NO¹⁴⁺ at a bond length of 0.8: a lower bound from the local energy, built term by term

An electron moves around two fixed nuclei on the z axis: A, of charge 8, at z = −0.4, and B, of charge 7, at z = 0.4. Its distances are a from A and b from B. E is the ground-state energy. In atomic units, without the constant Coulomb energy between A and B,
  H = −∇²/2 + V, with V = −8/a − 7/b.
A large variational calculation gives E ≈ −40.8535 (computed), and the continuum starts at 0. The task is to prove a lower bound without a basis set.

The configurations are |a − b| ≤ 0.8 ≤ a + b. Let c = (a² + b² − 0.64)/(2ab), the cosine of the angle between the directions to A and B. The lowest state is unique and has no nodes, so it is a function of a and b. With Δ = ∇²,
  |∇a|² = 1, |∇b|² = 1, ∇a·∇b = c, Δa = 2/a, Δb = 2/b.

The local energy of φ = exp(−S) is
  W = Hφ/φ = V + ΔS/2 − |∇S|²/2.
For any state ψ of this form, integration by parts gives ⟨ψ|H − W|ψ⟩ = ∫|∇ψ − ψ∇φ/φ|²/2 ≥ 0, so E ≥ inf W (Barta's inequality). Here S must be finite inside the region. It may have cusps, but no kink across a surface, which would add a delta function to W. W is concave in the coefficients of S, so optimizing them is a convex problem with one constraint for each configuration, and only a few constraints are active. Adding a multiple of f to S changes W at the rate Δf/2 − ∇S·∇f. It can raise the best bound by at most its coefficient times the sum of these rates, weighted by the active constraints' Lagrange multipliers. Limits are for ε → 0⁺. Where W diverges, the constraint is that its leading coefficient is not negative, and the rates are those of that coefficient. The rates use the printed coefficients. Multipliers and optimized values are only computed. The multipliers add up to 1, apart from those where W diverges, and negligible ones are left out. “Proved” means that W ≥ the bound, with its denominators cleared, was verified rigorously for all configurations by Bernstein subdivision. Proved bounds are rounded down, and the gaps and their percentages come from the bounds and E as printed.

Start with S = αa + βb, for which
  W = (α − 8)/a + (β − 7)/b − α²/2 − β²/2 − αβc.
With β = 7 and α = 8, E ≥ −113 is proved, which leaves a gap of 72 to the computed E.
At the optimum, the active constraints are:
  (1) a = 0.2, b = 1 (on the axis, on the side of A): W = −α²/2 − αβ − β²/2 + 5α + β − 47, multiplier 1
  (2) a = 0.8 + ε, b = ε (at B): εW → β − 7, multiplier 14
  (3) a = ε, b = 0.8 + ε (at A): εW → α − 8, multiplier 10
Constraint (1) lies on a = b − 0.8, where
  W = (β − 7)/b − (α + β)²/2 + 5(α − 8)/(5b − 4).

Each new term comes from a scan of simple ones, with constants sized from the variational wave function. Every candidate in turn is added, with all the coefficients roughly optimized, and one is picked by how much of the gap it closes, with a penalty for a long Δf. The other candidates shown are sampled afterwards, favouring those that gain, but leaving out any that beat it or nearly tie. Pairs of the candidates shown are tried too, though some may be skipped. A pair is kept only if it looks clearly better than those tried that include the term picked and have no tiny coefficient. The search also tries dropping a term that it added earlier, or changing any constant in it. These tries are reported only when they are adopted.

Round 1. About 40 candidates are tried for a term γf, including these:
  f = (a − b)²/(1 + (a − b)²), Δf = 2(16 − 123a² + 246ab − 123b² + 25a⁴ − 100a³b + 150a²b² − 100ab³ + 25b⁴)/(25ab(1 + a² − 2ab + b²)³).
  f = (a − b)⁶, Δf = 12(a − b)⁵/a − 12(a − b)⁵/b + 60(1 − c)(a − b)⁴.
  f = ln(1 + (a − b)²), Δf = 4(a − b)/(a(1 + (a − b)²)) − 4(a − b)/(b(1 + (a − b)²)) + 4(1 − c)/(1 + (a − b)²) + 8(a − b)²(c − 1)/(1 + (a − b)²)².
  f = ln(a² + b²), Δf = 12/(a² + b²) − 4a²/(a² + b²)² − 4b²/(a² + b²)² − 8abc/(a² + b²)².
  f = ln(0.2 + a²), Δf = 6/(0.2 + a²) − 4a²/(0.2 + a²)².
  f = ab/(0.3 + a + b), Δf = 2a/(b(0.3 + a + b)) + 2b/(a(0.3 + a + b)) + 2c/(0.3 + a + b) − 2a(2 + c)/(0.3 + a + b)² − 2b(2 + c)/(0.3 + a + b)² + 4ab(1 + c)/(0.3 + a + b)³.
  f = a², Δf = 6. It makes ε²W → −2γ² at a = 1/ε + 0.8, b = 1/ε, so γ = 0.
With all the coefficients optimized again:
  f | rates at (1), (2), (3) | weighted sum | best γ | bound
  (a − b)²/(1 + (a − b)²) | −2.4, −0.59, −0.59 | −17 | −5.3 | −45
  (a − b)⁶ | −7.9, −2.0, −2.0 | −56 | −2.0 | −56
  ln(1 + (a − b)²) | −3.9, −0.98, −0.98 | −27 | −3.4 | −42
  ln(a² + b²) | −32, 0, 0 | −32 | no gain (meaning under about 1% of what is left to gain)
  ln(0.2 + a²) | −14, 0, 0 | −14 | no gain
  ab/(0.3 + a + b) | −6.6, 0.73, 0.73 | 11 | 11 | −47
Keep ln(1 + (a − b)²), so that S = αa + βb + γ ln(1 + (a − b)²).
With γ = −3.44, β = 3.7 and α = 4.7, E ≥ −42.21 is proved, which leaves a gap of 1.4.
At the optimum, the active constraints are:
  (1) a = 0.127, b = 0.802 (on the side of A): multiplier 0.96
  (2) a = 0.07, b = 0.87 (on the axis, on the side of A): multiplier 0.02
  (3) a = 0.87, b = 0.07 (on the axis, on the side of B): multiplier 0.02
Constraint (3) lies on a = 0.8 + b, where
  W = (41β − 40γ − 287)/(41b) − (α + β)²/2 + 5(41α + 40γ − 328)/(41(4 + 5b)).

Round 2. About 40 candidates are tried for a term δf, including these:
  f = ab/(1 + a + b), Δf = 2a/(b(1 + a + b)) + 2b/(a(1 + a + b)) + 2c/(1 + a + b) − 2a(2 + c)/(1 + a + b)² − 2b(2 + c)/(1 + a + b)² + 4ab(1 + c)/(1 + a + b)³.
  f = ln(0.5 + (a − b)²), Δf = 4(a − b)/(a(0.5 + (a − b)²)) − 4(a − b)/(b(0.5 + (a − b)²)) + 4(1 − c)/(0.5 + (a − b)²) + 8(a − b)²(c − 1)/(0.5 + (a − b)²)².
  f = ab/(0.3 + a + b).
  f = ln(0.1 + (a − b)²), Δf = 4(a − b)/(a(0.1 + (a − b)²)) − 4(a − b)/(b(0.1 + (a − b)²)) + 4(1 − c)/(0.1 + (a − b)²) + 8(a − b)²(c − 1)/(0.1 + (a − b)²)².
  f = ln(a + b), Δf = 2/(a(a + b)) + 2/(b(a + b)) − 2(1 + c)/(a + b)².
With all the coefficients optimized again:
  f | rates at (1), (2), (3) | weighted sum | best δ | bound
  ab/(1 + a + b) | −0.22, 2.4, 2.4 | −0.12 | −0.86 | −42.15
  ln(0.5 + (a − b)²) | 0.16, −18, −18 | −0.57 | −0.85 | −41.94
  ab/(0.3 + a + b) | −0.51, 3.5, 3.5 | −0.35 | −0.48 | −42.10
  ln(0.1 + (a − b)²) | −2.0, −28, −28 | −3.0 | −0.27 | −41.70
  ln(a + b) | −1.4, −3.7, −3.7 | −1.5 | −0.19 | −41.96
Keep ln(0.1 + (a − b)²), so that S = αa + βb + γ ln(1 + (a − b)²) + δ ln(0.1 + (a − b)²).
With δ = −0.3, γ = −2.81, β = 3.66 and α = 4.65, E ≥ −41.72 is proved, which leaves a gap of 0.87.
At the optimum, the active constraints are:
  (1) a = 0.206, b = 0.722 (on the side of A): multiplier 0.704
  (2) a = 0.066, b = 0.866 (on the axis, on the side of A): multiplier 0.29
  (3) a = 0.86, b = 0.06 (on the axis, on the side of B): multiplier 0.006

Round 3. About 35 candidates are tried for a term ηf, including these:
  f = ln(a² + b²).
  f = ln(a + b).
  f = (a − b)²/(0.5 + (a − b)²), Δf = 4(16 − 171a² + 342ab − 171b² + 50a⁴ − 200a³b + 300a²b² − 200ab³ + 50b⁴)/(25ab(1 + 2a² − 4ab + 2b²)³).
  f = ab, Δf = 2a/b + 2b/a + 2c. It makes ε²W → −2η² at a = 1/ε + 0.8, b = 1/ε, so η = 0.
With all the coefficients optimized again:
  f | rates at (1), (2), (3) | weighted sum | best η | bound
  ln(a² + b²) | 5.75, −15.6, −15.6 | −0.57 | no gain
  ln(a + b) | −0.80, −2.6, −1.0 | −1.3 | −0.19 | −41.46
  (a − b)²/(0.5 + (a − b)²) | 4.1, −8.6, −9.5 | 0.34 | 0.34 | −41.62
Keep ln(a + b), so that S = αa + βb + γ ln(1 + (a − b)²) + δ ln(0.1 + (a − b)²) + η ln(a + b).
With η = −0.2, δ = −0.28, γ = −2.9, β = 3.943 and α = 4.816, E ≥ −41.49 is proved, which leaves a gap of 0.64.
At the optimum, the active constraints are:
  (1) a = 0.26, b = 0.77 (on the side of A): multiplier 0.95
  (2) a = 0.12, b = 0.92 (on the axis, on the side of A): multiplier 0.05
  (3) a = ε, b = 0.8 + ε (at A): εW → α − 40γ/41 − 80δ/37 + 5η/4 − 8, multiplier 3.7
  (4) a = 0.8 + ε, b = ε (at B): εW → β − 40γ/41 − 80δ/37 + 5η/4 − 7, multiplier 0.092

Round 4. About 30 candidates are tried for a term ζf, including these:
  f = (a − b)²/(0.5 + (a − b)²).
  f = ln(0.2 + b²), Δf = 6/(0.2 + b²) − 4b²/(0.2 + b²)².
  f = (a − b)³, Δf = −6a²/b + 30a + 6b²/a − 30b − 12ac + 12bc.
  f = a²/(0.05 + a), Δf = 6/(0.05 + a) − 6a/(0.05 + a)² + 2a²/(0.05 + a)³.
  f = a²/(0.02 + a²), Δf = 6/(0.02 + a²) − 14a²/(0.02 + a²)² + 8a⁴/(0.02 + a²)³.
  f = (a − b)⁶.
  f = a². It makes ε²W → −2ζ² at a = 1/ε + 0.8, b = 1/ε, so ζ = 0.
With all the coefficients optimized again:
  f | rates at (1), (2), (3), (4) | weighted sum | best ζ | bound
  (a − b)²/(0.5 + (a − b)²) | 3.14, −4.46, −0.616, −0.616 | 0.42 | 0.33 | −41.39
  ln(0.2 + b²) | −0.056, −13, 0, 0 | −0.70 | no gain
  (a − b)³ | −6.2, 14, 1.9, −1.9 | 1.7 | 0.081 | −41.37
  a²/(0.05 + a) | −3.8, 0.47, 0, 0 | −3.6 | no gain
  a²/(0.02 + a²) | −11, −12, 0, 0 | −11 | −0.00080 | −41.46
  (a − b)⁶ | 2.8, −14, −2.0, −2.0 | −5.6 | −0.045 | −41.25
Keep (a − b)⁶, so that S = αa + βb + γ ln(1 + (a − b)²) + δ ln(0.1 + (a − b)²) + η ln(a + b) + ζ(a − b)⁶.
With ζ = −0.045, η = −0.2, δ = −0.306, γ = −2.71, β = 3.872 and α = 4.86, E ≥ −41.28 is proved, which leaves a gap of 0.43.
At the optimum, the active constraints are:
  (1) a = 0.212, b = 0.817 (on the side of A): multiplier 0.899
  (2) a = 0.365, b = 0.435 (between A and B, on the side of A): multiplier 0.05
  (3) a = 0.012, b = 0.788 (between A and B, on the side of A): multiplier 0.04
  (4) a = 0.48, b = 0.55 (on the side of A): multiplier 0.01
  (5) a = 0.12, b = 0.9 (on the side of A): multiplier 0.001
  (6) a = 0.8 + ε, b = ε (at B): the coefficient of 1/ε in W, multiplier 0.17

Round 5. About 25 candidates are tried for a term κf, including these:
  f = (a − b)³.
  f = ln(0.02 + a²), Δf = 6/(0.02 + a²) − 4a²/(0.02 + a²)².
  f = a². It makes ε²W → −2κ² at a = 1/ε + 0.8, b = 1/ε, so κ = 0.
  f = (a − b)²/(0.1 + (a − b)²), Δf = 4(16 − 555a² + 1110ab − 555b² + 250a⁴ − 1000a³b + 1500a²b² − 1000ab³ + 250b⁴)/(5ab(1 + 10a² − 20ab + 10b²)³).
With all the coefficients optimized again:
  f | rates at (1), (2), (3), (4), (5), (6) | weighted sum | best κ | bound
  (a − b)³ | −5.5, −0.91, 110, −0.55, 10, −1.9 | −0.91 | −0.16 | −41.18
  ln(0.02 + a²) | −27, −4.0, 140, −14, 5.0, 0 | −19 | no gain
  (a − b)²/(0.1 + (a − b)²) | −0.24, 36, −23, 21, −2.0, −0.29 | 0.82 | 0.079 | −41.21
Keep (a − b)³, so that S = αa + βb + γ ln(1 + (a − b)²) + δ ln(0.1 + (a − b)²) + η ln(a + b) + ζ(a − b)⁶ + κ(a − b)³.
With κ = −0.16, ζ = −0.12, η = −0.2, δ = −0.27, γ = −2.65, β = 3.546 and α = 5.172, E ≥ −41.19 is proved, which leaves a gap of 0.34.

In all, S = 5.172a + 3.546b − 2.65 ln(1 + (a − b)²) − 0.27 ln(0.1 + (a − b)²) − 0.2 ln(a + b) − 0.12(a − b)⁶ − 0.16(a − b)³
gives E ≥ −41.19. The gap is 0.47% of the first one, and 0.82% of the binding energy. Optimized, all the terms give −41.18, and leaving out one that was added earlier would give:
  without ln(1 + (a − b)²): −46.1
  without ln(0.1 + (a − b)²): −41.26
  without ln(a + b): −41.41
  without (a − b)⁶: −41.37